A sum of squares for a Kitaev–Γ model on two triangles that share a side

Each site has a spin ½ with Pauli matrices X, Y, Z, and a string is a product of these. Enclose the lowest eigenvalue E₀ of
  H = 3X₁X₂ + 3Y₁Y₃ + Z₂Z₃ + 3Y₂Y₄ + 3X₃X₄ + 2Y₁Z₂ + 2Z₁Y₂ + 2X₁Z₃ + 2Z₁X₃ − X₂Y₃ − Y₂X₃ + 2X₂Z₄ + 2Z₂X₄ + 2Y₃Z₄ + 2Z₃Y₄

Bounds are rounded outwards (lower ones down, upper ones up). Unless stated otherwise, percentages come from the rounded numbers as printed.

Giving each term its own lowest eigenvalue, E₀ ≥ −31. The aim is to write the energy as a constant plus squares A†A, whose means cannot be negative. H is unchanged by the site permutation (1 4)(2 3). Average the ground state over the group that this generates, and write ≃ between operators that then have equal means. Then H ≃ 6X₁X₂ + 6Y₁Y₃ + Z₂Z₃ + 4Y₁Z₂ + 4Z₁Y₂ + 4X₁Z₃ + 4Z₁X₃ − 2Y₂X₃. In A†A, two strings with real coefficients leave a cross term only if they commute, and a relative factor i reverses that. Take
  A₁ = 11 + 7Y₂Y₄ + 7X₃X₄ − X₂Y₃ + 5X₂Z₄ + 2Z₂X₄ + 3Y₃Z₄ + 3Z₃Y₄ − 2iX₂Z₃X₄ − iZ₂Y₃X₄ + 2iY₂Y₃X₄
    A₁†A₁ = 276 + 162Y₂Y₄ + 168X₃X₄ − 12X₂Y₃ + 120X₂Z₄ + 118Z₂X₄ + 126Y₃Z₄ + 128Z₃Y₄ + 22Y₂Z₃ + 20Z₂X₃ + 14Z₂Z₃ + 2Y₂X₄ + 6Z₂Y₄ − 4Y₂X₃ ≃ 276 + 162Y₁Y₃ + 168X₁X₂ − 16Y₂X₃ + 120Z₁X₃ + 118X₁Z₃ + 126Z₁Y₂ + 128Y₁Z₂ + 22Y₂Z₃ + 20Z₂X₃ + 14Z₂Z₃ + 2X₁Y₃ + 6Y₁Z₃
  A₂ = 6Z₂ + 2Z₃ − Y₄ − 2X₃ + 2iX₁Y₂ + iX₂X₃ + 2iX₂Z₃ − 4iY₂Y₃ − iX₂X₄ − 3iX₂Y₄
    A₂†A₂ = 80 + 32Z₂Z₃ − 12Z₂Y₄ − 40Z₂X₃ + 24X₁X₂ − 28Y₂X₃ − 40Y₂Z₃ − 60X₂Y₃ + 12Y₂X₄ + 36Y₂Y₄ − 16Z₃Y₄ − 2X₃Y₄ + 2X₂Z₄ − 16X₁Y₃ − 2X₃X₄ − 4Z₃X₄ ≃ 80 + 32Z₂Z₃ − 12Y₁Z₃ − 40Z₂X₃ + 22X₁X₂ − 88Y₂X₃ − 40Y₂Z₃ − 4X₁Y₃ + 36Y₁Y₃ − 16Y₁Z₂ − 2Y₁X₂ + 2Z₁X₃ − 4X₁Z₂
Let W = 2A₁†A₁ + A₂†A₂, and compare it with the energy term by term:
operator | coefficient in W | in 60H
X₁X₂ | 2·168 + 22 = 358 | 360
Y₁Y₃ | 2·162 + 36 = 360 | 360
Z₂Z₃ | 2·14 + 32 = 60 | 60
Y₁Z₂ | 2·128 − 16 = 240 | 240
Z₁Y₂ | 2·126 = 252 | 240
X₁Z₃ | 2·118 = 236 | 240
Z₁X₃ | 2·120 + 2 = 242 | 240
Y₂X₃ | 2·(−16) − 88 = −120 | −120
Y₂Z₃ | 2·22 − 40 = 4 | 0
Z₂X₃ | 2·20 − 40 = 0 | 0
X₁Y₃ | 2·2 − 4 = 0 | 0
Y₁Z₃ | 2·6 − 12 = 0 | 0
Y₁X₂ | −2 | 0
X₁Z₂ | −4 | 0
1 | 2·276 + 80 = 632 | 0
So 60H ≃ W − 632 + 2X₁X₂ − 12Z₁Y₂ + 4X₁Z₃ − 2Z₁X₃ − 4Y₂Z₃ + 2Y₁X₂ + 4X₁Z₂. As ⟨W⟩ ≥ 0 and no string's mean exceeds 1 in size, E₀ ≥ (−632 − 2 − 12 − 4 − 2 − 4 − 2 − 4)/60 = −331/30 ≥ −11.0334.

For an upper bound, take these blocks side by side (unnormalized, with Z = 1 on ↑):
  (2 − 2i)|↑↑⟩ − 5|↑↓⟩ + 2|↓↑⟩ + (−2 − 2i)|↓↓⟩ on sites 1 and 2, with ⟨X₁⟩ = ⟨Y₁⟩ = 28/45, ⟨Z₁⟩ = 7/15, ⟨X₂⟩ = ⟨Y₂⟩ = −28/45, ⟨Z₂⟩ = −7/15, ⟨X₁X₂⟩ = −4/9, ⟨Y₁Z₂⟩ = ⟨Z₁Y₂⟩ = −4/15
  (2 − 2i)|↑↑⟩ + 2|↑↓⟩ − 5|↓↑⟩ + (−2 − 2i)|↓↓⟩ on sites 3 and 4, with ⟨X₃⟩ = ⟨Y₃⟩ = −28/45, ⟨Z₃⟩ = −7/15, ⟨X₄⟩ = ⟨Y₄⟩ = 28/45, ⟨Z₄⟩ = 7/15, ⟨X₃X₄⟩ = −4/9, ⟨Y₃Z₄⟩ = ⟨Z₃Y₄⟩ = −4/15
A term's mean is the product of its parts' means in the blocks. This gives ⟨H⟩ = 3·(−4/9) + 3·(28/45)·(−28/45) + (−7/15)·(−7/15) + 3·(−28/45)·(28/45) + 3·(−4/9) + 2·(−4/15) + 2·(−4/15) + 2·(28/45)·(−7/15) + 2·(7/15)·(−28/45) − (−28/45)·(−28/45) − (−28/45)·(−28/45) + 2·(−28/45)·(7/15) + 2·(−7/15)·(28/45) + 2·(−4/15) + 2·(−4/15) = −4051/405 ≤ −10.0024.

Hence −11.0334 ≤ E₀ ≤ −10.0024, a gap of 10% of the trial energy's depth below the spectrum's mean (at 0). Numerically (uncertified) E₀ ≈ −10.3125, so the lower bound has 70% of the slack. Of the unrounded lower bound's slack in the ground state, in shares rounded to add up, the squares in turn hold 12%, 17%, and the leftover terms 71%.